Lehmann's and Ritz's bounds from two functions for a cosine potential between two walls

(a) A particle on 0 < θ < π, with ψ = 0 at both ends, has H = −d²/dθ² + V with V = −(1/4) cos θ + (1/4) cos 2θ (ħ²/2m = 1). E₀ < E₁ < … are its levels. Enclose E₀ and E₁ with 2 × 2 matrices.
(b) As in (a), with V = −(1/4) cos θ + (1/2) cos 2θ.
(c) As in (a), with V = −(1/4) cos θ + 2 cos 2θ.

Bounds, including those on roots, are rounded outwards (lower ones down, upper ones up). Percentage gaps come from the rounded numbers as printed.

(a) Writing ψ = f(θ) sin θ turns H into −∇² + V on f, where ∇²f = f″ + 2f′ cot θ, with weight sin²θ, and V gains the constant 1. With c = cos θ ∈ [−1, 1] and the constant 1 included, V = c²/2 − c/4 + 3/4.

Without V, level n is n(n + 2). Since
  V − 23/32 = c²/2 − c/4 + 1/32 = (1/2)(c − 1/4)² ≥ 0
min–max gives E₂ ≥ 8 + 23/32 = 279/32 > 17/2.

Put K = H − 17/2, and take χ₁ = 1 and χ₂ = c. Then Kχ₁ = c²/2 − c/4 − 31/4 and Kχ₂ = c³/2 − c²/4 − 19c/4. Averaging over the normalized measure, ⟨cⁿ⁺²⟩/⟨cⁿ⟩ = (n + 1)/(n + 4) and odd moments vanish, so ⟨c²⟩ = 1/4, ⟨c⁴⟩ = 1/8 and ⟨c⁶⟩ = 5/64. Then
  A₁₁ = (χ₁, Kχ₁) = ⟨c²/2 − c/4 − 31/4⟩ = 1/8 − 31/4 = −61/8
  A₁₂ = (χ₁, Kχ₂) = ⟨c³/2 − c²/4 − 19c/4⟩ = −1/16
  A₂₂ = (χ₂, Kχ₂) = ⟨c⁴/2 − c³/4 − 19c²/4⟩ = 1/16 − 19/16 = −9/8
  B₁₁ = (Kχ₁, Kχ₁) = ⟨c⁴/4 − c³/4 − 123c²/16 + 31c/8 + 961/16⟩ = 1/32 − 123/64 + 961/16 = 3723/64
  B₁₂ = (Kχ₁, Kχ₂) = ⟨c⁵/4 − c⁴/4 − 99c³/16 + 25c²/8 + 589c/16⟩ = −1/32 + 25/32 = 3/4
  B₂₂ = (Kχ₂, Kχ₂) = ⟨c⁶/4 − c⁵/4 − 75c⁴/16 + 19c³/8 + 361c²/16⟩ = 5/256 − 75/128 + 361/64 = 1299/256
and the overlaps are S = [[1, 0], [0, 1/4]]. A is negative definite, with determinant 2195/256.

Write E = 17/2 − s. Ritz's det(A + sS) = 0 is 64s² − 776s + 2195 = 0, with roots of at least 7.62999 and 4.495. Lehmann's det(B + sA) = 0 is 140480s² − 1704600s + 4826961 = 0, with roots of at most 7.63189 and 4.50223. The latter is Ritz's method for 1/K on the vectors Kχ, and gives lower bounds on E₀ and E₁, since K has no third negative level.

So 0.86811 ≤ E₀ ≤ 0.87001 and 3.99777 ≤ E₁ ≤ 4.00500, gaps of 0.061% and 0.23% of the numerical spacing. The uncertified numerical values are 0.868235 and 4.000386.

(b) With c = cos θ ∈ [−1, 1] and the constant 1 included, V = c² − c/4 + 1/2.

Without V, level n is n(n + 2). Since
  V − 31/64 = c² − c/4 + 1/64 = (c − 1/8)² ≥ 0
min–max gives E₂ ≥ 8 + 31/64 = 543/64 > 25/3.

Put K = H − 25/3, and take χ₁ = 1 and χ₂ = c. Then Kχ₁ = c² − c/4 − 47/6 and Kχ₂ = c³ − c²/4 − 29c/6. Averaging over the normalized measure, ⟨cⁿ⁺²⟩/⟨cⁿ⟩ = (n + 1)/(n + 4) and odd moments vanish, so ⟨c²⟩ = 1/4, ⟨c⁴⟩ = 1/8 and ⟨c⁶⟩ = 5/64. Then
  A₁₁ = (χ₁, Kχ₁) = ⟨c² − c/4 − 47/6⟩ = 1/4 − 47/6 = −91/12
  A₁₂ = (χ₁, Kχ₂) = ⟨c³ − c²/4 − 29c/6⟩ = −1/16
  A₂₂ = (χ₂, Kχ₂) = ⟨c⁴ − c³/4 − 29c²/6⟩ = 1/8 − 29/24 = −13/12
  B₁₁ = (Kχ₁, Kχ₁) = ⟨c⁴ − c³/2 − 749c²/48 + 47c/12 + 2209/36⟩ = 1/8 − 749/192 + 2209/36 = 33169/576
  B₁₂ = (Kχ₁, Kχ₂) = ⟨c⁵ − c⁴/2 − 605c³/48 + 19c²/6 + 1363c/36⟩ = −1/16 + 19/24 = 35/48
  B₂₂ = (Kχ₂, Kχ₂) = ⟨c⁶ − c⁵/2 − 461c⁴/48 + 29c³/12 + 841c²/36⟩ = 5/64 − 461/384 + 841/144 = 5435/1152
and the overlaps are S = [[1, 0], [0, 1/4]]. A is negative definite, with determinant 18919/2304.

Write E = 25/3 − s. Ritz's det(A + sS) = 0 is 576s² − 6864s + 18919 = 0, with roots of at least 7.5881 and 4.3285. Lehmann's det(B + sA) = 0 is 5448672s² − 65074512s + 179920715 = 0, with roots of at most 7.5961 and 4.3472.

So 0.7372 ≤ E₀ ≤ 0.7453 and 3.9861 ≤ E₁ ≤ 4.0049, gaps of 0.25% and 0.58% of the numerical spacing. The uncertified numerical values are 0.73792 and 3.99613.

(c) With c = cos θ ∈ [−1, 1] and the constant 1 included, V = 4c² − c/4 − 1.

Without V, level n is n(n + 2). Since
  V + 9/8 = 4c² − c/4 + 1/8 = 4(c − 1/32)² + 31/256 ≥ 0
min–max gives E₂ ≥ 8 − 9/8 = 55/8.

Put K = H − 55/8, and take χ₁ = 1 and χ₂ = c. Then Kχ₁ = 4c² − c/4 − 63/8 and Kχ₂ = 4c³ − c²/4 − 39c/8. Averaging over the normalized measure, ⟨cⁿ⁺²⟩/⟨cⁿ⟩ = (n + 1)/(n + 4) and odd moments vanish, so ⟨c²⟩ = 1/4, ⟨c⁴⟩ = 1/8 and ⟨c⁶⟩ = 5/64. Then
  A₁₁ = (χ₁, Kχ₁) = ⟨4c² − c/4 − 63/8⟩ = 1 − 63/8 = −55/8
  A₁₂ = (χ₁, Kχ₂) = ⟨4c³ − c²/4 − 39c/8⟩ = −1/16
  A₂₂ = (χ₂, Kχ₂) = ⟨4c⁴ − c³/4 − 39c²/8⟩ = 1/2 − 39/32 = −23/32
  B₁₁ = (Kχ₁, Kχ₁) = ⟨16c⁴ − 2c³ − 1007c²/16 + 63c/16 + 3969/64⟩ = 2 − 1007/64 + 3969/64 = 1545/32
  B₁₂ = (Kχ₁, Kχ₂) = ⟨16c⁵ − 2c⁴ − 815c³/16 + 51c²/16 + 2457c/64⟩ = −1/4 + 51/64 = 35/64
  B₂₂ = (Kχ₂, Kχ₂) = ⟨16c⁶ − 2c⁵ − 623c⁴/16 + 39c³/16 + 1521c²/64⟩ = 5/4 − 623/128 + 1521/256 = 595/256
and the overlaps are S = [[1, 0], [0, 1/4]]. A is negative definite, with determinant 79/16.

Write E = 55/8 − s. Ritz's det(A + sS) = 0 is 4s² − 39s + 79 = 0, with roots of at least 6.878 and 2.871. Lehmann's det(B + sA) = 0 is 40448s² − 414620s + 916825 = 0, with roots of at most 7.024 and 3.228.

So −0.149 ≤ E₀ ≤ −0.003 and 3.647 ≤ E₁ ≤ 4.004, gaps of 3.6% and 8.9% of the numerical spacing. The uncertified numerical values are −0.1133 and 3.9169.